Orientation of ¹¹B¹²⁷I in 200 kV/cm

Treat ¹¹B¹²⁷I as a rigid linear rotor with B = 10.88 GHz. A static field of 200 kV/cm acts on its dipole of 1.35 D (B3LYP/def2-TZVPPD). The coupling is 0.5034 GHz per D·kV/cm. In units of B, rounded, with constants dropped and nuclear spin ignored,

H = J² − 12.5 cos θ,

where θ is the angle between axis and field. The angular momentum J has projection M = 1 on the field. Bound the lowest energy E in this sector, and its ⟨cos θ⟩. All claims are about this model, not about experiment.

Bounds, including derived ones and the tabulated min U and max U, are rounded outwards (lower ones down, upper ones up). Slacks come from the printed numbers.

Put c = cos θ and write the state's θ dependence as (1 − c²)^(1/2)f(c). Then H takes f to −(1 − c²)f″ + 4cf′ + (2 − 12.5c)f. Dropping the derivatives gives E ≥ −10.50, from c = 1. The field-free state f = 1 has ⟨c⟩ = 0 and ⟨c²⟩ = 0.2, so E ≤ 2.000.

For f = exp(∫W dc) the local energy is

U = 2 − 12.5c + 4cW − (1 − c²)(W′ + W²),

and Barta's inequalities put E between its least and greatest values on [−1, 1]. The least is concave in W, so finding a good polynomial W is a convex problem.

W = 2 gives U = −2 − 4.5c + 4c², with minimum −3.266 at c = 0.56.

W = 2.26 − 0.391c gives U ≈ −2.7166 − 1.69268c + 2.99972c² − 1.76732c³ + 0.15288c⁴, with minima −3.0257 at c = 0.46 and −3.0240 at c = 1.

W = 2.369 − 0.652c + 0.168c² gives U = −2.960161 − 0.270824c + 1.131073c² − 1.862104c³ + 1.192864c⁴ − 0.219072c⁵ + 0.028224c⁶, with minima −2.98217 at c = 0.21 and −2.98229 at c = 0.77.

In the table, Ritz's upper bound uses a polynomial f of one degree more than W. Degree 25 gives E ≤ −2.97425297, which is 4.97 below the field-free state's energy. Slack is the distance from min U up to that bound, relative to 4.97. The moments are those of the dual optimum, an uncertified distribution on the lowest points of U.

degree of W | min U | slack | max U | Ritz | ⟨c⟩ | ⟨c²⟩ | time
0 | −3.27 | 6.0% | 6.5 | −1.9 | 0.612 | 0.374 | 30 ms
1 | −3.026 | 1.0% | 3.9 | −2.84 | 0.603 | 0.421 | 50 ms
2 | −2.9823 | 0.16% | 1.8 | −2.9671 | 0.602 | 0.427 | 70 ms
3 | −2.9766 | 0.047% | 0.6 | −2.97405 | 0.602 | 0.428 | 100 ms
5 | −2.97447 | 0.0044% | −1.2 | −2.97425294 | 0.602 | 0.429 | 200 ms
7 | −2.974280 | 0.00054% | −2.20 | −2.97425297 | 0.602 | 0.429 | 300 ms
10 | −2.9742546 | 3.3×10⁻⁵% | −2.79 | −2.97425297 | 0.602 | 0.429 | 500 ms

The state of degree 25 has ⟨c⟩ = 0.602 and ⟨c²⟩ = 0.429. Altogether −2.9742546 ≤ E ≤ −2.97425297, or about −32.36 GHz for ¹¹B¹²⁷I. Barta's lower bound is closer than Ritz's upper one at degree 0 and 1. The constant W = 12.5/4 would make U flat, and the bound exact, if the cos²θ coupling were W² ≈ 9.77 in place of 0.

E is concave in the coupling x = 12.5 of cos θ, with slope −⟨cos θ⟩. Lower bounds on either side (each from its own W), with the Ritz bound at x (rounded up), therefore enclose the slope. W of degree 0 gives E ≥ −1.5 at x = 9.5 and E ≥ −5.16 at 15.5, so (−1.5 + 2.97)/3 ≤ ⟨cos θ⟩ ≤ (−2.97 + 5.16)/3, or 0.49 ≤ ⟨cos θ⟩ ≤ 0.73. W of degree 1 gives E ≥ −1.3 at x = 9.5 and E ≥ −4.9 at 15.5, so (−1.3 + 2.97)/3 ≤ ⟨cos θ⟩ ≤ (−2.97 + 4.9)/3, or 0.556 ≤ ⟨cos θ⟩ ≤ 0.644. W of degree 10 gives E ≥ −2.9682354 at x = 12.49 and E ≥ −2.9802753 at 12.51, so (−2.9682354 + 2.9742529)/0.01 ≤ ⟨cos θ⟩ ≤ (−2.9742529 + 2.9802753)/0.01, or 0.60175 ≤ ⟨cos θ⟩ ≤ 0.60224. The mean dipole of ¹¹B¹²⁷I along the field is between 0.81236 and 0.81303 D.

Gaps and ratios use the printed bounds unless stated. Intermediate decimals and uncertified values are each rounded from full precision. The final lower bound is the table's at degree 10.